# Onsager's bound, improved by the squares of the random-phase approximation: 6 electrons in 5 orbitals of the molecule CC(O)CO with its C4–O5 bond stretched to 1.95 Å

The molecule C₃H₈O₂ (SMILES CC(O)CO, with its heavy atoms numbered from the left), with its C4–O5 bond stretched from 1.41 to 1.95 Å. Bond lengths in Å: C2–C4 1.54. We keep 6 electrons in 5 localized RHF/6-31G* orbitals, and freeze the other 36. Filled in the mean field: 1 = σ(C4–O5), 2 = σ(C2–C4), 3 = p(O5). Empty: 4 = σ*(C4–O5), 5 = σ*(C2–C4). The exchange integrals (pq|pq) listed below are rounded up, to keep the repulsion positive.

H = Σ h_pq E_pq + ½ Σ (pq|rs) (E_pq E_rs − δ_qr E_ps), where E_pq = a†_p↑ a_q↑ + a†_p↓ a_q↓. It is defined by these rounded integrals, in millihartree, with h_pq = h_qp and (pq|rs) = (qp|rs) = (rs|pq). Any others are zero.
h11 = −2912, h22 = −2573, h33 = −2774, h44 = −2364, h55 = −1601, h12 = −84, h13 = −15, h14 = 260, h15 = −13, h23 = −20, h24 = −73, h25 = 166, h34 = −9, h35 = −28, h45 = 126
(11|11) = 624, (11|22) = 321, (11|33) = 569, (11|44) = 524, (11|55) = 313, (22|22) = 718, (22|33) = 228, (22|44) = 427, (22|55) = 635, (33|33) = 753, (33|44) = 438, (33|55) = 225, (44|44) = 567, (44|55) = 415, (55|55) = 617
(12|12) = 11, (13|13) = 36, (14|14) = 167, (15|15) = 11, (23|23) = 1, (24|24) = 25, (25|25) = 153, (34|34) = 16, (35|35) = 2, (45|45) = 26
(11|12) = 20, (11|13) = −1, (11|14) = −102, (11|15) = 13, (11|23) = 5, (11|24) = 25, (11|25) = −57, (11|34) = 2, (11|35) = 10, (11|45) = −28, (22|12) = −6, (22|13) = 8, (22|14) = 103, (22|15) = −28, (22|23) = −7, (22|24) = −6, (22|25) = −6, (22|35) = −10, (22|45) = 4, (33|12) = 10, (33|14) = −185, (33|15) = 23, (33|23) = 3, (33|24) = 17, (33|25) = −26, (33|34) = 5, (33|35) = 23, (33|45) = −27, (44|12) = 15, (44|13) = −2, (44|14) = 22, (44|15) = 3, (44|23) = 2, (44|24) = 13, (44|25) = −99, (44|34) = 1, (44|35) = 3, (44|45) = −9, (55|12) = −5, (55|13) = 6, (55|14) = 97, (55|15) = −25, (55|23) = −7, (55|24) = −3, (55|25) = 16, (55|35) = −10, (55|45) = 5
(12|13) = 3, (12|14) = 5, (12|15) = −6, (12|23) = 1, (12|24) = 14, (12|25) = −13, (12|45) = −13, (13|15) = −2, (13|24) = 2, (13|25) = 2, (13|34) = −21, (13|35) = 3, (13|45) = −4, (14|15) = −18, (14|23) = −1, (14|25) = −37, (14|34) = −3, (14|35) = −11, (14|45) = 12, (15|24) = −10, (15|25) = −6, (15|34) = −1, (15|35) = 2, (15|45) = 10, (23|24) = 1, (23|25) = −4, (23|45) = −1, (24|25) = −3, (24|45) = −23, (25|35) = −3, (34|35) = −2, (35|45) = −1

Proved bounds are rounded outwards, the gaps between them come from the printed numbers, and a number after “at most” is rounded up. Means, estimates and other approximate numbers below are rounded one at a time, so a list of them can miss its exact total in the last digit, and one that shows as zero may just be small. The bounds and gains that are used to compare choices come from unrounded coefficients, so a proof with rounded ones can differ from them. Choices that are combined are tuned again together, so their gains do not simply add.

The aim is to bound the lowest energy E of 6 electrons from below, by writing H as nonnegative operators plus a one-electron operator. Write E12 for E_pq with p = 1 and q = 2, n1 = E11, T12 = E12 + E21 and |A|² = A†A.

## The repulsion as a sum of squares

Measure the densities from their mean-field values: δn1 = n1 − 2, δn2 = n2 − 2, δn3 = n3 − 2, δn4 = n4 and δn5 = n5. Let X_pq be δn_p for p = q and T_pq for p < q, and W = ½ Σ (pq|rs) X_pq X_rs, summed over p ≤ q and r ≤ s. Then H − W = Σ h_pq E_pq + J − S. Here J is the mean field's Hartree potential less its Hartree energy, and S = ½ Σ (pr|rq) E_pq is the self-interaction:
J = −8662 + 3028 n1 + 2534 n2 + 3100 n3 + 2778 n4 + 2346 n5 + 48 T12 + 14 T13 − 368 T14 + 16 T15 + 2 T23 + 72 T24 − 178 T25 + 14 T34 + 46 T35 − 102 T45
S = 424.5 n1 + 454 n2 + 404 n3 + 400.5 n4 + 404.5 n5 + 4 T12 − 0.5 T13 − 38.5 T14 − 5 T15 − 2 T23 + 6 T24 − 9.5 T25 + 3 T34 + 3.5 T35 − 13.5 T45

Completing the square in each X in turn (a Cholesky factorization) writes W as a sum of squares of Hermitian operators, whose weights are all positive: δn1 312, δn2 276, δn3 113, δn4 40, δn5 25, T12 4.7, T13 17, T14 18, T15 1.2, T23 0.30, T24 2.5, T25 24, T34 1.1, T35 0.071, T45 1.2. Dropping W, as Onsager did, leaves
H ≥ −8662 − 308.5 n1 − 493 n2 − 78 n3 + 13.5 n4 + 340.5 n5 − 40 T12 − 0.5 T13 − 69.5 T14 + 8 T15 − 16 T23 − 7 T24 − 2.5 T25 + 2 T34 + 14.5 T35 + 37.5 T45
A one-electron operator is least when the lowest eigenvectors of its matrix are filled with two electrons each. Its eigenvalues, rounded down, are −502.8, −314.1, −77.9, 23.9 and 345.2, so E ≥ −8662 − 2·502.8 − 2·314.1 − 2·77.9 = −10451.6. Here and below, weights and slacks are shown rounded, but the weights' signs and the bounds on the eigenvalues were checked in exact arithmetic.

## A trial state

H is small enough to diagonalize numerically, so we use the ground state and its energy to choose a short trial state, allowing up to seven configurations and 26 determinants in all. For an upper bound, mix these configurations, where |↑22↓0⟩ means a†_1↑ a†_2↑ a†_2↓ a†_3↑ a†_3↓ a†_4↓ acting on the vacuum, and so on:
φ1 = |22200⟩
φ2 = |02220⟩
φ3 = |20202⟩
φ4 = |↑↑2↓↓⟩ + |↑↓2↑↓⟩ − 2|↑↓2↓↑⟩ − 2|↓↑2↑↓⟩ + |↓↑2↓↑⟩ + |↓↓2↑↑⟩
φ5 = |↑22↓0⟩ − |↓22↑0⟩
φ6 = |022↑↓⟩ − |022↓↑⟩
φ7 = |00222⟩
The determinant |22200⟩ has the energy −2·2912 − 2·2573 − 2·2774 + 624 + 718 + 753 + 4·321 + 4·569 + 4·228 − 2·11 − 2·36 − 2·1 = −10047. By the Slater–Condon rules, the lower triangle of ⟨φi|H + 10047|φj⟩ is
φ1: 0
φ2: 167, 951
φ3: 153, 0, 1797
φ4: 222, 144, 144, 17334
φ5: 2, 250, 0, 252, 1142
φ6: −36, 152, 0, −324, 4, 2928
φ7: 0, 153, 167, 222, 0, 6, 2730
Take ψ = 100 φ1 − 18 φ2 − 8 φ3 − φ4 + 4 φ5 + 2 φ6 + 2 φ7. Then ⟨ψ|H + 10047|ψ⟩ = −479142 and ⟨ψ|ψ⟩ = 10444, so E ≤ −10047 − 479142/10444 ≤ −10092.8.

## Where the slack is

Dropping W treats every X as if it could stay at zero. But in |22200⟩ a transition density T_ia, from an orbital i to an emptier orbital a, has ⟨T_ia²⟩ = n_i − n_a, so the loss should be near ½ Σ (n_i − n_a)(ia|ia) = 167 + 11 + 25 + 153 + 16 + 2 = 374. The bounds are in fact about 358.8 apart, of which ⟨W⟩ in ψ is 303.1, and 55.6 is the one-electron operator's mean in ψ above its minimum. Rounding accounts for the remaining 0.1.

## Squares that nearly vanish on the ground state

The de-excitation E_ia gives zero on the mean-field state, so a square built around it wastes little. With a little T_ia added, w E_ia + c T_ia = (w + c) E_ia + c E_ai has the form of an annihilation operator of the random-phase approximation. For any C = Σ c_pq X_pq and w > 0,
|w E_ia + C|²/w = w E_ai E_ia + ½ (T_ia C + C T_ia) + C²/w + ½ [E_ai − E_ia, C].
The two middle terms come out of W. The commutator is a one-electron operator, by [E_pq, E_rs] = δ_qr E_ps − δ_ps E_rq. The first term has to be paid for by the gap between the two orbitals' levels, which are the coefficients of n_i and n_a in the bound on H above. The operator E_ai E_ia is at most 2, and vanishes if a is empty or i is full, so for any split w = u + v with u, v ≥ 0,
2u (2 − n_i) + 2v n_a − w E_ai E_ia ≥ 0.
Subtracting this from H raises level i by 2u and lowers level a by 2v. For an estimate take C = c T_ia alone. It uses up the term ½ K T_ia² of W, where K = (ia|ia), when c + c²/w = K/2, and its commutator c (n_a − n_i) then gains c for each electron that i has more than a. The levels meet when 2w + 2c reaches their gap Δ, which gives c = KΔ/(2K + 2Δ).

| excitation i → a | K | Δ | c | w | estimated gain |
| --- | --- | --- | --- | --- | --- |
| 1 → 4 | 167 | 322 | 55 | 106 | 110 |
| 1 → 5 | 11 | 649 | 5.4 | 319 | 11 |
| 2 → 4 | 25 | 506.5 | 12 | 241 | 24 |
| 2 → 5 | 153 | 833.5 | 64.6 | 352 | 129 |
| 3 → 4 | 16 | 91.5 | 7 | 39 | 14 |
| 3 → 5 | 2 | 418.5 | 1 | 208 | 2 |

Excitations that share an orbital have to share its distance from the Fermi level, so begin with the best set that share none, leaving out any that gains under a tenth as much as the largest. That is 1 → 4 and 2 → 5, for an estimated gain of 239. Once T_ia² is used up, W can stay positive only if its other terms with T_ia go too. So each further X_pq enters C with about (ia|pq)/(1 + 2c/w), less whatever any other squares already take of that coupling. Since all the levels have to fit around one Fermi level, we take w and its split into u and v from a numerical optimization of every coefficient, and then tune them to suit this rule for C.

For 1 → 4 take u = 55 and v = 0:
220 − 110 n1 − 55 E41E14 ≥ 0
|55 E14 + C14|²/55 ≥ 0, with C14 = 45.1 T14 − 40.9 δn1 + 39 δn2 − 71.3 δn3 + 4.8 δn4 + 37.5 δn5 + 1.4 T12 + 0.1 T13 − 7.1 T15 − 0.5 T23 − 0.1 T24 − 3.9 T25 − 1.1 T34 − 4.3 T35 + 4.6 T45
½ [E41 − E14, C14] = −45.1 n1 + 45.1 n4 + 0.05 T12 + 0.55 T13 − 22.85 T14 − 2.3 T15 + 0.7 T24 + 0.05 T34 − 3.55 T45

For 2 → 5 take u = 170 and v = 82:
680 − 340 n2 + 164 n5 − 252 E52E25 ≥ 0
|252 E25 + C25|²/252 ≥ 0, with C25 = 61.2 T25 − 42.3 δn1 − 0.3 δn2 − 24.3 δn3 − 66.1 δn4 + 14.4 δn5 − 8.6 T12 + 1.4 T13 − 17.9 T14 − 4.7 T15 − 2.7 T23 − 2 T24 − 0.1 T34 − 2.4 T35 + 0.4 T45
½ [E52 − E25, C25] = −61.2 n2 + 61.2 n5 + 2.35 T12 − 4.3 T15 + 1.2 T23 − 0.2 T24 − 7.35 T25 − 1.35 T35 − T45

Subtract all these nonnegative operators from H. An exact Cholesky factorization confirms that what remains of W is still a sum of squares. Its terms in the T_ia² are roughly
0.15 T14² + 4.5 T15² + 12 T24² + 0.16 T25² + 8.0 T34² + 0.64 T35²
Dropping it leaves
H ≥ −9562 − 153.4 n1 − 91.8 n2 − 78 n3 − 31.6 n4 + 115.3 n5 − 42.4 T12 − 1.05 T13 − 46.65 T14 + 14.6 T15 − 17.2 T23 − 7.5 T24 + 4.85 T25 + 1.95 T34 + 15.85 T35 + 42.05 T45
Its eigenvalues, rounded down, are −191.1, −91.5, −61.6, −23.2 and 127.7, so E ≥ −9562 − 2·191.1 − 2·91.5 − 2·61.6 = −10250.4.

The lower bound is at most 157.6 below the upper bound. Evaluating each nonnegative part in ψ shows where that slack lies.

| part | slack |
| --- | --- |
| the bound on E41E14 | 3.6 |
| the square for 1 → 4 | 34.4 |
| the bound on E52E25 | 3.6 |
| the square for 2 → 5 | 10.8 |
| what remains of W | 58.0 |
| the one-electron part | 47.1 |
| rounding of the total and of the rows above | 0.1 |

## What to add next

- A square for another excitation takes its exchange integral out of W, but competes for the same gaps.
- The bound on E_ai E_ia is loose when both electrons have moved from i to a. Squares of pair operators can put that slack to use. A plain square leaves a loss of K − 2c = K²/(K + Δ), which is roughly twice the pair's true correlation energy, so they should win back about half of that.
- Any sum q of the δn is an integer, so q(q + 1) ≥ 0 and q(q − 1) ≥ 0. Subtracting a multiple of the first spends some of W to lower those orbitals' levels, and of the second to raise them, which can leave more room for u and v.
- A leftover term in T_ia lets the one-electron part mix i and a without paying any repulsion. Centring the squares on another density adds that density's potential, which can cancel the term.

With every coefficient optimized numerically, the inequalities used so far would give about −10246.5. The table has a selection of candidates. The last column is how much each candidate would add to that, optimized in the same way (computed, not proved).

| candidate | evidence | gain |
| --- | --- | --- |
| a square for 1 → 5 | what remains of W's T15² term is 9 in ψ, and level 5 is now 269 above level 1 | 14.6 |
| a square for 2 → 4 | what remains of W's T24² term is 24 in ψ, and level 4 is now 60 above level 2 | 9.4 |
| a square for 3 → 4 | what remains of W's T34² term is 15 in ψ, and level 4 is now 46 above level 3 | 18.5 |
| a square for 3 → 5 | what remains of W's T35² term is 1 in ψ, and level 5 is now 193 above level 3 | 4.6 |
| pair squares for 1 → 4 | ½ K²/(K + Δ) ≈ 28.5 | 24.8 |
| pair squares for 2 → 5 | ½ K²/(K + Δ) ≈ 11.9 | 11.1 |
| an upward shift of levels 1 and 4 | now at −153 and −32 | 0.5 |
| a downward shift of level 3 | now at −78 | 0.6 |
| new centres | T14 has the coefficient −47, and level 4 is now 122 above level 1 | 49.2 |

Go through the best candidates in order of gain, keeping each that still adds enough to those already kept, up to three now and two more in a second and last round. What counts as enough is set afresh in each round, from its best gain and the distance to the upper bound. Take new centres, pair squares for 1 → 4 and a square for 3 → 4, for a bound of about −10170.2.

After that the others would add: a square for 1 → 5, 5.9; a square for 2 → 4, 14.2; a square for 3 → 5, 2.8; pair squares for 2 → 5, 11.1; an upward shift of levels 1 and 4, 0.9; a downward shift of level 3, 1.1.

Take a square for 2 → 4 and pair squares for 2 → 5 as well, for a bound of about −10144.2.

## The improved proof

Start again from Onsager's form of H, with new weights and with operators D in place of the C. The weights are found as before, and the D follow the same rule as the C. With that rule and the rounding, the proof can fall short of the optimized bound.

With the pair operator P_p = a_p↓ a_p↑, the bound on E_ai E_ia still holds after subtracting 2u |P_i†|² + 2v |P_a|². Put in their place 2u |P_i† + t P_a†|² + 2v |P_a + t P_i|², which nearly vanish if −t is near the amplitude for moving the pair from i to a. Since 2 (P_a†P_i + P_i†P_a) = T_ia² − 2 E_ai E_ia + n_a − n_i, 2|P_i|² ≤ n_i and 2|P_a†|² ≤ 2 − n_a, that gives
2u (2 − n_i) + 2v n_a + ½ s (T_ia² + n_a − n_i) + u t² (2 − n_a) + v t² n_i − w E_ai E_ia ≥ 0,
where s = 2 (u + v) t and w = u + v + s. We round u t² and v t² up.

For 1 → 4 take u = 86, v = 0 and s = 44, so that t ≈ 0.26:
355.4 − 194 n1 + 16.3 n4 + 22 T14² − 130 E41E14 ≥ 0
|130 E14 + D14|²/130 ≥ 0, with D14 = 44.8 T14 − 64.2 δn1 + 61.1 δn2 − 111.8 δn3 + 7.3 δn4 + 58.8 δn5 + 2.2 T12 − 0.1 T13 − 11.1 T15 − 0.8 T23 − 0.1 T24 − 8.6 T25 − 1.6 T34 − 6.8 T35 + 7.1 T45
½ [E41 − E14, D14] = −44.8 n1 + 44.8 n4 + 0.05 T12 + 0.8 T13 − 35.75 T14 − 3.55 T15 + 1.1 T24 − 0.05 T34 − 5.55 T45

For 2 → 5 take u = 79, v = 122 and s = 54, so that t ≈ 0.13:
319 − 182.7 n2 + 269.5 n5 + 27 T25² − 255 E52E25 ≥ 0
|255 E25 + D25|²/255 ≥ 0, with D25 = 41.9 T25 − 49.1 δn1 + 1.5 δn2 − 30.6 δn3 − 73.7 δn4 + 17.9 δn5 − 9.5 T12 + 1.5 T13 − 16.9 T14 − 5.7 T15 − 3.1 T23 − 1.9 T24 − 0.1 T34 − 2.9 T35 + 0.5 T45
½ [E52 − E25, D25] = −41.9 n2 + 41.9 n5 + 2.85 T12 − 4.75 T15 + 1.45 T23 − 0.25 T24 − 8.2 T25 − 1.55 T35 − 0.95 T45

For 3 → 4 take u = 21 and v = 0:
84 − 42 n3 − 21 E43E34 ≥ 0
|21 E34 + D34|²/21 ≥ 0, with D34 = 6.1 T34 + 0.3 δn1 + 0.9 δn2 + 1.4 δn3 + 0.7 δn4 + 0.9 δn5 − 13.2 T13 − 0.3 T14 − 0.8 T15 − 1.4 T35 + 0.1 T45
½ [E43 − E34, D34] = −6.1 n3 + 6.1 n4 + 0.15 T13 − 6.6 T14 + 0.35 T34 − 0.05 T35 − 0.7 T45

For 2 → 4 take u = 37 and v = 0:
148 − 74 n2 − 37 E42E24 ≥ 0
|37 E24 + D24|²/37 ≥ 0, with D24 = 9.8 T24 + 15.7 δn1 − 3.8 δn2 + 10.7 δn3 + 7.8 δn4 − 1.7 δn5 + 9 T12 + 1.3 T13 − 6.6 T15 + 0.6 T23 − 0.3 T25 − 15 T45
½ [E42 − E24, D24] = −9.8 n2 + 9.8 n4 + 4.5 T14 − 5.8 T24 + 7.5 T25 + 0.3 T34 − 0.15 T45

To recentre, replace each X by X − x in the D and in what remains of W, and each E_ia in its square by E_ia − x_ia/2. These squares stay nonnegative, and the commutators don't change. The x are tuned numerically along with the weights, and x_ia tends to have the opposite sign to the leftover coefficient of T_ia:
−0.12 for δn1, −0.04 for δn2, −0.04 for δn3, 0.16 for δn4, 0.04 for δn5, 0.08 for T12, −0.14 for T13, 0.04 for T14, −0.22 for T15, 0.08 for T23, −0.04 for T24, 0.04 for T25, −0.02 for T34, −0.32 for T35, −0.12 for T45
The old squares minus the new ones is linear in the X, and joins the one-electron part. It is Σ (pq|rs) x_pq (X_rs − ½ x_rs) + ½ Σ (w − 2s) x_ia (T_ia − ½ x_ia). That comes to
74.0509 − 22.08 n1 + 28.2 n2 − 45.8 n3 + 7.32 n4 + 30.06 n5 + 2.18 T12 − 4.7 T13 + 35.38 T14 − 6.88 T15 − 0.36 T23 + 2.54 T24 + 1.26 T25 + 2.87 T34 − 3.54 T35 − 1.12 T45

Subtract all these nonnegative operators from H. An exact Cholesky factorization confirms that what remains of W is still a sum of squares. Its terms in the T_ia² are roughly
0.14 T14² + 3.2 T15² + 0.090 T24² + 0.14 T25² + 0.11 T34² + 0.52 T35²
Dropping it leaves
H ≥ −9494.3491 − 91.78 n1 − 156.4 n2 − 75.7 n3 − 56.18 n4 + 59.16 n5 − 40.72 T12 − 6.15 T13 + 3.73 T14 + 9.42 T15 − 17.81 T23 + 0.49 T24 − 0.54 T25 + 4.27 T34 + 12.56 T35 + 43.73 T45
Its eigenvalues, rounded down, are −179.7, −74.5, −71.7, −70.9 and 75.6, so E ≥ −9494.3491 − 2·179.7 − 2·74.5 − 2·71.7 = −10146.1491.

The lower bound is at most 53.4 below the upper bound. Evaluating each nonnegative part in ψ shows where that slack lies.

| part | slack |
| --- | --- |
| the bound on E41E14 | 1.4 |
| the square for 1 → 4 | 7.9 |
| the bound on E52E25 | 1.8 |
| the square for 2 → 5 | 3.5 |
| the bound on E43E34 | 0.0 |
| the square for 3 → 4 | 4.9 |
| the bound on E42E24 | 1.0 |
| the square for 2 → 4 | 7.9 |
| what remains of W | 15.2 |
| the one-electron part | 9.6 |
| rounding of the total and of the rows above | 0.2 |

## Result

So, rounding outwards, −10146.2 ≤ E ≤ −10092.8 is proved for this Hamiltonian. The window is 53.4 millihartree wide, against the 45.8 by which the upper bound lies below the mean-field determinant. Diagonalizing in floating point gives E ≈ −10094.2, which isn't part of the proof.